Three-index conditions on a few orbitals: triplet dicyanocarbene (C₃N₂), (6e, 6o)

The model geometry, chosen for the triplet, is linear, with these bond lengths in Å: C1–N1, C3–N2 1.17; C1–C2, C2–C3 1.31. H is the Coulomb Hamiltonian of 6 electrons in the 6 natural orbitals of a ³B₁g CASSCF/cc-pVDZ solution, with 13 inner orbitals (6 ag, 5 b₁u, 1 b₂u, 1 b₃u) kept full. This finite model is defined by its integrals in double precision, and its lower bounds say nothing about the continuum.

Orbitals (D2h labels; main atomic weights):
1 (b₂g), 2 (b₃g): π(C–N); N 2p 52%, C1/C3 2p 48%
3 (b₂u), 4 (b₃u): nonbonding π; N 2p 59%, C2 2p 40%
5 (b₂g), 6 (b₃g): π*(C–N); C1/C3 2p 51%, N 2p 47%

The determinant Φ with occupations |221100⟩ and unpaired spins up lies at −222.3486 hartree. E is H's lowest triplet eigenvalue, in millihartree (mEh) from there, and −E will be called the correlation energy. On which orbitals must T1 and T2′ be imposed to mend the DQG lower bound?

Energy bounds are rounded outwards (lower ones down, upper ones up). The gaps and percentages that follow come from the printed numbers.

⟨H⟩ is linear in the one- and two-electron density matrices (the moments), so its minimum under conditions that every state obeys is a lower bound, here certified in interval arithmetic. The minimizing moments are called the optimum. With annihilators a, occupations n = a†a and their total N, ⟨B†B⟩ ≥ 0 for any linear combination B of monomials aa (D), a†a† (Q) or a†a (G). For aaa (T1) or a†aa (T2), the three-electron terms cancel in ⟨B†B + BB†⟩ ≥ 0. T2′ is ⟨B†B + CC†⟩ ≥ 0, where C is of type a†aa and B adds single annihilators to it. With S_z = S = 1, the sum rules are ⟨X(N↑ − 4)⟩ = ⟨X(N↓ − 2)⟩ = ⟨XS₊⟩ = 0 for X = 1 or a†a.

Full CI (51 ³B₁g functions) gives a state Ψ with the leading weights |221100⟩ 0.902, |121110⟩ 0.024, |211101⟩ 0.024, |111111⟩ 0.011, |212010⟩ 0.0073, |120201⟩ 0.0073 and occupations 1.935, 1.935, 1.003, 1.003, 0.062, 0.062. Ψ proves E ≤ −87.824 and is numerically exact, so a lower bound's gap to that is its own slack. DQG gives E ≥ −91.75 in 0.3 s, a gap of 3.926 mEh, or 4.5% of the correlation energy.

Restricted to k orbitals, T1 and T2′ are matrices with one row for each operator, or C(2k,3) + 2k C(2k,2) + 2k rows. The DQG optimum, with (uncertified) occupations 1.928, 1.928, 1.004, 1.004, 0.068, 0.068, violates them by over 10⁻⁵ on 2 of the 15 pairs, 10 of the 20 triples and 15 of the 15 quadruples of orbitals. An eigenvalue is the least value of a condition's mean square over B with coefficients of norm 1. Each line below adds the conditions on one of the most violated sets to DQG, or on all sets of a size at once, as separate matrices.
orbitals | rows | lowest eigenvalue | E ≥ | DQG gap closed
{1,5} | 32 | −0.00014 | −91.75 | 0%
{2,6} | 32 | −0.00014 | −91.75 | 0%
{1,3,5} | 116 | −0.0051 | −91.73 | 0.5%
{2,4,6} | 116 | −0.0051 | −91.73 | 0.5%
{1,2,5} | 116 | −0.0015 | −91.73 | 0.5%
{1,3,4,5} | 288 | −0.0073 | −91.56 | 4.8%
{2,3,4,6} | 288 | −0.0073 | −91.56 | 4.8%
{1,3,4,6} | 288 | −0.0060 | −91.67 | 2.0%
{2,3,4,5} | 288 | −0.0060 | −91.67 | 2.0%
all pairs | 480 | – | −91.74 | 0.3%
all triples | 2320 | – | −91.67 | 2.0%
all quadruples | 4320 | – | −90.74 | 26%

Now grow the best of those quadruples, 2 [π(C–N)], 3, 4 [nonbonding π] and 6 [π*(C–N)], by adding each time the orbital that exposes the lowest eigenvalue. The DQG optimum violates T1 on the set. Take B₁ = a₆↑a₄↓a₂↓ and B₂ = a₄↓a₃↓a₃↑ (braces are anticommutators).
rounded mean of | Ψ | DQG
{B₁†, B₁} = n₂↓n₄↓n₆↑ + (1−n₂↓)(1−n₄↓)(1−n₆↑) = 1 − n₂↓ − n₄↓ − n₆↑ + n₂↓n₄↓ + n₂↓n₆↑ + n₄↓n₆↑ | 0.0246 | 0.0316
{B₂†, B₂} = n₃↑n₃↓n₄↓ + (1−n₃↑)(1−n₃↓)(1−n₄↓) | 0.0079 | 0.0010
{B₁†, B₂} = −[n₄↓ + (1−n₄↓)]a†₂↓a†₆↑a₃↓a₃↑ = −a†₂↓a†₆↑a₃↓a₃↑ | −0.0105 | −0.0106
In the last column the cross term's size exceeds the Cauchy–Schwarz limit √(0.0316×0.0010) = 0.0056. For B = B₁ + 3B₂, ⟨B†B + BB†⟩ = 0.0316 + 9×0.0010 − 6×0.0106 = −0.0230, against 0.0327 in Ψ.
The DQG optimum violates T2′ on the set. Take B₁ = a†₃↓a₆↑a₄↓ and B₂ = a†₂↓a₄↓a₃↑.
rounded mean of | Ψ | DQG
{B₁†, B₁} = (1−n₃↓)n₄↓n₆↑ + n₃↓(1−n₄↓)(1−n₆↑) = n₃↓ − n₃↓n₄↓ − n₃↓n₆↑ + n₄↓n₆↑ | 0.0167 | 0.0229
{B₂†, B₂} = (1−n₂↓)n₃↑n₄↓ + n₂↓(1−n₃↑)(1−n₄↓) | 0.0092 | 0.0011
{B₁†, B₂} = −[n₄↓ + (1−n₄↓)]a†₂↓a†₆↑a₃↓a₃↑ = −a†₂↓a†₆↑a₃↓a₃↑ | −0.0105 | −0.0106
In the last column the cross term's size exceeds the Cauchy–Schwarz limit √(0.0229×0.0011) = 0.0050. For B = B₁ + 2B₂, ⟨B†B + BB†⟩ = 0.0229 + 4×0.0011 − 4×0.0106 = −0.0151, against 0.0115 in Ψ. With 288 rows on {2,3,4,6} (0.5 s), E ≥ −91.56: 4.8% of the DQG gap is closed.

Adding orbital 1 or 5 would expose an eigenvalue of −0.0033 or −0.0030, so 1 [π(C–N)] is next. The previous optimum violates T1 on the enlarged set. Take B₁ = a₃↑a₂↑a₁↓, B₂ = a₆↓a₆↑a₄↑ and B₃ = a₆↑a₄↓a₂↑, with {B₁†, B₂} = 0.
rounded mean of | Ψ | optimum
{B₁†, B₁} = n₁↓n₂↑n₃↑ + (1−n₁↓)(1−n₂↑)(1−n₃↑) = 1 − n₁↓ − n₂↑ − n₃↑ + n₁↓n₂↑ + n₁↓n₃↑ + n₂↑n₃↑ | 0.9231 | 0.9194
{B₂†, B₂} = n₄↑n₆↑n₆↓ + (1−n₄↑)(1−n₆↑)(1−n₆↓) | 0.0291 | 0.0313
{B₃†, B₃} = n₂↑n₄↓n₆↑ + (1−n₂↑)(1−n₄↓)(1−n₆↑) | 0.0097 | 0.0089
{B₁†, B₃} = −[n₂↑ + (1−n₂↑)]a†₁↓a†₃↑a₆↑a₄↓ = −a†₁↓a†₃↑a₆↑a₄↓ | 0.0866 | 0.0916
{B₂†, B₃} = −[n₆↑ + (1−n₆↑)]a†₄↑a†₆↓a₄↓a₂↑ = −a†₄↑a†₆↓a₄↓a₂↑ | −0.0033 | −0.0038
For B = B₁ − B₂ − 9B₃, the last column gives ⟨B†B + BB†⟩ = 0.9194 + 0.0313 + 81×0.0089 − 18×0.0916 − 18×0.0038 = −0.0456, against 0.1197 in Ψ.
The previous optimum violates T2′ on the enlarged set. Take B₁ = a†₄↓a₆↑a₃↓ and B₂ = a†₁↓a₃↓a₃↑.
rounded mean of | Ψ | optimum
{B₁†, B₁} = n₃↓(1−n₄↓)n₆↑ + (1−n₃↓)n₄↓(1−n₆↑) = n₄↓ − n₃↓n₄↓ + n₃↓n₆↑ − n₄↓n₆↑ | 0.0296 | 0.0323
{B₂†, B₂} = (1−n₁↓)n₃↑n₃↓ + n₁↓(1−n₃↑)(1−n₃↓) | 0.0086 | 0.0077
{B₁†, B₂} = −[n₃↓ + (1−n₃↓)]a†₁↓a†₆↑a₄↓a₃↑ = −a†₁↓a†₆↑a₄↓a₃↑ | 0.0145 | 0.0165
In the last column the cross term's size exceeds the Cauchy–Schwarz limit √(0.0323×0.0077) = 0.0158. For B = B₁ − 2B₂, ⟨B†B + BB†⟩ = 0.0323 + 4×0.0077 − 4×0.0165 = −0.0029, against 0.0060 in Ψ. With 580 rows on {1,2,3,4,6} (0.9 s), E ≥ −91.19: 14% of the DQG gap is closed.

Orbital 5 [π*(C–N)] comes last. The previous optimum violates T1 on the enlarged set. Take B₁ = a₅↑a₄↓a₃↑ and B₂ = a₆↑a₄↓a₄↑.
rounded mean of | Ψ | optimum
{B₁†, B₁} = n₃↑n₄↓n₅↑ + (1−n₃↑)(1−n₄↓)(1−n₅↑) = 1 − n₃↑ − n₄↓ − n₅↑ + n₃↑n₄↓ + n₃↑n₅↑ + n₄↓n₅↑ | 0.0291 | 0.0319
{B₂†, B₂} = n₄↑n₄↓n₆↑ + (1−n₄↑)(1−n₄↓)(1−n₆↑) | 0.0155 | 0.0150
{B₁†, B₂} = [n₄↓ + (1−n₄↓)]a†₃↑a†₅↑a₆↑a₄↑ = a†₃↑a†₅↑a₆↑a₄↑ | −0.0207 | −0.0225
In the last column the cross term's size exceeds the Cauchy–Schwarz limit √(0.0319×0.0150) = 0.0219. For B = 2B₁ + 3B₂, ⟨B†B + BB†⟩ = 4×0.0319 + 9×0.0150 − 12×0.0225 = −0.0074, against 0.0075 in Ψ.
The previous optimum violates T2′ on the enlarged set. Take B₁ = a†₁↑a₅↓a₄↓, B₂ = a†₆↑a₃↓a₁↓ and B₃ = a†₅↑a₄↓a₁↓, with {B₁†, B₂} = 0.
rounded mean of | Ψ | optimum
{B₁†, B₁} = (1−n₁↑)n₄↓n₅↓ + n₁↑(1−n₄↓)(1−n₅↓) = n₁↑ − n₁↑n₄↓ − n₁↑n₅↓ + n₄↓n₅↓ | 0.9428 | 0.9396
{B₂†, B₂} = n₁↓n₃↓(1−n₆↑) + (1−n₁↓)(1−n₃↓)n₆↑ | 0.0197 | 0.0214
{B₃†, B₃} = n₁↓n₄↓(1−n₅↑) + (1−n₁↓)(1−n₄↓)n₅↑ | 0.0088 | 0.0093
{B₁†, B₃} = [n₄↓ + (1−n₄↓)]a†₅↑a†₅↓a₁↓a₁↑ = a†₅↑a†₅↓a₁↓a₁↑ | −0.0825 | −0.0923
{B₂†, B₃} = −[n₁↓ + (1−n₁↓)]a†₃↓a†₅↑a₆↑a₄↓ = −a†₃↓a†₅↑a₆↑a₄↓ | −0.0034 | −0.0043
For B = B₁ + 2B₂ + 9B₃, the last column gives ⟨B†B + BB†⟩ = 0.9396 + 4×0.0214 + 81×0.0093 − 18×0.0923 − 36×0.0043 = −0.0377, against 0.1270 in Ψ. With 1,024 rows on {1,2,3,4,5,6} (2.0 s), E ≥ −88.294: 88% of the DQG gap is closed, and 0.470 mEh (0.54% of the correlation energy) is left.

Leaving one orbital out loses part of the full gain, from DQG to T1 and T2′ on all orbitals:
orbital | occupation in Ψ | E ≥ | share of the full gain lost
1 [π(C–N)] | 1.935 | −91.15 | 83%
2 [π(C–N)] | 1.935 | −91.15 | 83%
3 [nonbonding π] | 1.003 | −90.65 | 68%
4 [nonbonding π] | 1.003 | −90.65 | 68%
5 [π*(C–N)] | 0.062 | −91.19 | 84%
6 [π*(C–N)] | 0.062 | −91.19 | 84%